The hyperfine ground state of a quantum dot with 32 nuclei

A spin 1/2, S₁, has H = Σ A S₁·I (model values, MHz) with 4 × ²⁷Al (I = 5/2, A = 10), 4 × ²⁷Al (I = 5/2, A = 8) and 24 × ⁷¹Ga (I = 3/2, A = 3). Bound the lowest energy E₀.

Bounds are rounded outwards (lower ones down, upper ones up), term by term in the sums for δ. Errors come from the printed bounds.

E₀ is at least the sum of the minima of H's parts, and for spins a ≤ b a dot product lies between −a(b+1) and ab. Nucleus by nucleus, E₀ ≥ −4×10×(1/2)×(5/2 + 1) − 4×8×(1/2)×(5/2 + 1) − 24×3×(1/2)×(3/2 + 1) = −216.

Call the groups' total spins S₂ to S₄. A star of bonds has no sign problem, so by Perron–Frobenius the ground state has each at its largest size, K = 4×5/2 = 10 for S₂, 4×5/2 = 10 for S₃ and 24×3/2 = 36 for S₄. Lieb–Mattis gives its total spin, S = |10 + 10 + 36 − 1/2| = 111/2. The collinear state gives E₀ ≤ −(1/2)×(10×10 + 8×10 + 3×36) = −144, and group by group E₀ ≥ −10×(1/2)×(10 + 1) − 8×(1/2)×(10 + 1) − 3×(1/2)×(36 + 1) = −154.5.

Slice the couplings into nested layers, each with one coupling to a sum of spins S(…):
  2 S₁·S₂ ≥ −2×(1/2)×(10 + 1) = −11
  5 S₁·S(2,3) ≥ −5×(1/2)×(20 + 1) = −52.5
  3 S₁·S(2,3,4) ≥ −3×(1/2)×(56 + 1) = −85.5
So E₀ ≥ −149.

For spin 1/2 and A > 0 the ground state has every group up and the central spin down, mixed with single flip-flops. Its energy is −ΣAK/2 − δ, where the secular equation reads δ = Σ A²K/(2ΣAK + 2δ − A). Here 2ΣAK = 576 and A²K = 10²×10 = 1000, 8²×10 = 640, 3²×36 = 324. The right side falls with δ, so upper and lower bounds alternate, starting from half the largest A:
  δ ≤ 5 gives δ ≥ 1000/576 + 640/578 + 324/583 ≥ 1.736 + 1.107 + 0.555 = 3.398
  δ ≥ 3.398 gives δ ≤ 1000/572.796 + 640/574.796 + 324/579.796 ≤ 1.746 + 1.114 + 0.559 = 3.419
So E₀ ≥ −(576/4 + 3.419) = −147.419, and E₀ ≤ −147.398.

From above, couple spins of sizes a and b to c (a ⊗ b → c), step by step. In a coupled state Sᵢ acts as gᵢS(X) (projection theorem), with g = 1 at first. Joining X to Y adds the energy G times the product S(X)·S(Y), where G = Σ A gᵢgⱼ over the bonds between them:
  Align S(2,3,4) to 56: g = 5/28 for spin 10 and 9/14 for spin 36.
  S₁ with S(2,3,4), 1/2 ⊗ 56 → 111/2: product (3135.75 − 0.75 − 3192)/2 = −28.5, G = 10×(5/28) + 8×(5/28) + 3×(9/14) = 36/7, energy −1026/7.
So E₀ ≤ −1026/7, with S = 111/2.

Diagonalizing 4 states certifies −147.4179 ≤ E₀ ≤ −147.4178 MHz. Measured from the upper end, and relative to the 3.4178 that it gains below the collinear state, the errors are 2007% for nuclei, 207% for groups, 46% for layers, 0.035% for δ's lower bound on E₀ and 25% for the coupled state. At total Sᶻ = 111/2, ⟨Sᶻ⟩ ≈ −0.488 for S₁, 9.994 for S₂, 9.996 for S₃ and 35.998 for S₄.